Delsarte–Yudin and Cohn–Woo three-point bounds for 34 particles on the sphere S⁶ with the logarithmic repulsion −ln r

N = 34 classical particles lie on the unit sphere in ℝ⁷, and r is the chord between two. The energy E sums −ln r over all 561 pairs, and E₀ is its minimum.

Bounds are rounded outwards (lower ones down, upper ones up). The percentages that pairs and triples leave or close come from the printed bounds.

With t = x·y = 1 − r²/2, a pair has f(t) = −½ ln(2 − 2t). The zonal polynomials of S⁶ are P₁ = t, P₂ = (7t² − 1)/6, P₃ = (3t³ − t)/2, P₄ = (33t⁴ − 18t² + 1)/16, … By the addition theorem, each structure factor S_k = 1 + (1/17) Σ_pairs P_k(t) is a sum of squares. For h = Σ c_k P_k,
E = 578 c₀ − 17 h(1) + Σ_pairs (f − h) + 17 Σ_(k≥1) c_k S_k,
so E₀ ≥ 578 c₀ − 17 h(1) if h ≤ f and c₁, c₂, … ≥ 0.

Where should h touch f? The uniform moments are ⟨t^j⟩ = 0, 1/7, 0, 1/21, … If S₁ to S_m vanished, a particle's 33 partners would have Σ t^j = 34⟨t^j⟩ − 1 = −1, 27/7, −1, 13/21, … up to j = m. Rule m, the Gauss or Radau quadrature for these sums, puts w partners at each root t of a polynomial. As f's derivatives are nonnegative, its Hermite interpolant there is an h ≤ f. Each has c_k ≥ 0, and proves E₀ ≥ 17 Σ w f. The last column is the rule's own 1 + Σ w P_(m+1)(t), which no real configuration can make negative. All entries are calculated from the unrounded t and w.
m | polynomial | t (w) | f(t) | lower bound | S_(m+1)
1 | 33t + 1 | −1/33 (33) | −0.3615 | −202.9 | −4.5
2 | (t + 1)(56t − 5) | −1 (3.62), 0.089 (29.38) | −0.6931, −0.2998 | −192.42 | −3.9
3 | 91t² + 21t − 10 | −0.466 (12.5), 0.236 (20.5) | −0.5380, −0.2122 | −188.285 | 0.073
At m = 4 the rule needs w = −0.084 at t = −1. Rule 3 has S₅ = 2.2, S₆ = 1.6, S₇ = 0.19, S₈ = 0.78, S₉ = 1.3, and nothing negative up to k = 16, so by duality those degrees add nothing.

For an explicit h of degree 3, round the nodes to −0.45, −0.45, 0.25, 0.25 (doubled where h is tangent). Calculated unrounded and shown to 6 decimals, f's divided differences are
order 0: −0.532355, −0.532355, −0.202733, −0.202733
order 1: 0.344828, 0.47089, 0.666667
order 2: 0.180089, 0.279681
order 3: 0.142275
h = −0.532355 + 0.344828(t + 0.45) + 0.180089(t + 0.45)² + 0.142275(t + 0.45)²(t − 0.25)
= −0.347918 + 0.503706t + 0.272568t² + 0.142275t³
= −0.308979 + 0.551131 P₁ + 0.233629 P₂ + 0.09485 P₃.
Here f − h = (t + 0.45)²(t − 0.25)² f⁽⁴⁾(ξ)/24 ≥ 0, h(1) = 0.570631 and E₀ ≥ −188.30.

Could real particles follow rule 3? Call its shells A, B. The polynomials ℓ_a = Σ ℓ_ak P_k that are 1 on shell a and 0 on the others are 0.3356 − 1.4245 P₁, 0.6644 + 1.4245 P₁. Sums of their products would be uniform averages, so a pair in shell c, at t, would carry 34 Σ ℓ_ak ℓ_bk P_k(t)/n_k − ℓ_a(1)δ_bc − ℓ_b(1)δ_ac triangles with the other sides a and b, where n_k = 1, 7 counts harmonics. The table uses the unrounded t and ℓ.
ab on c | Gram determinant | count
AA on A | 0.145 | 1.411
AB on A | 0.612 | 10.089
BB on A | 0.62 | 10.41
AA on B | 0.612 | 6.152
AB on B | 0.62 | 6.348
BB on B | 0.86 | 13.151
The counts aren't all integers. About one particle, each of its B partners would see others at azimuthal cosines −0.553 (×6.348), 0.191 (×13.151), so (from the unrounded values) their structure factors on S⁵ would start 0, 0, 0.03, 0.75, 2.26, 1.01.

For three distinct particles x, y, z let u = x·y, v = x·z, p = y·z − uv and q = (1 − u²)(1 − v²). The zonal polynomials of the azimuths about x become Q₀ = 1, Q₁ = p, Q₂ = (6p² − q)/5, Q₃ = (8p³ − 3pq)/5, Q₄ = (80p⁴ − 48p²q + 3q²)/35, Q₅ = (24p⁵ − 20p³q + 3pq²)/7, … Averaged over triples, M_k[i, j] = 32⟨u^i v^j Q_k⟩ + ⟨u^(i+j) (1 − u²)^k⟩ is positive semidefinite, by the same addition theorem, and the Gram determinant requires q ≥ p². A semidefinite program adds this up to total degree D, and interval arithmetic verifies its bound.
D | moments | nearest shells t (w) with w > 0.06, uncertified | lower bound | seconds
6 | 22 | −0.47 (12.5), 0.24 (20.5) | no gain | 0.1
8 | 40 | −0.47 (12.5), 0.24 (20.5) | no gain | 0.4
10 | 66 | −0.47 (12.5), 0.24 (20.5) | no gain | 0.7
12 | 101 | −0.47 (12.5), 0.24 (20.5) | no gain | 1.7

The best of 1000 numerical descents has, numerically, 4 kinds of site (12 + 12 + 9 + 1), with t from −0.552 to 0.344. Its verified energy gives −188.285 ≤ E₀ ≤ −188.157. Random positions average −169.13, so the correlation energy (the amount that the upper bound saves) is 19.03. Pairs alone leave 0.67% of the correlation energy. Triples close 0% of that at D = 6, 0% at D = 8, 0% at D = 10 and 0% at D = 12, leaving 0.67%.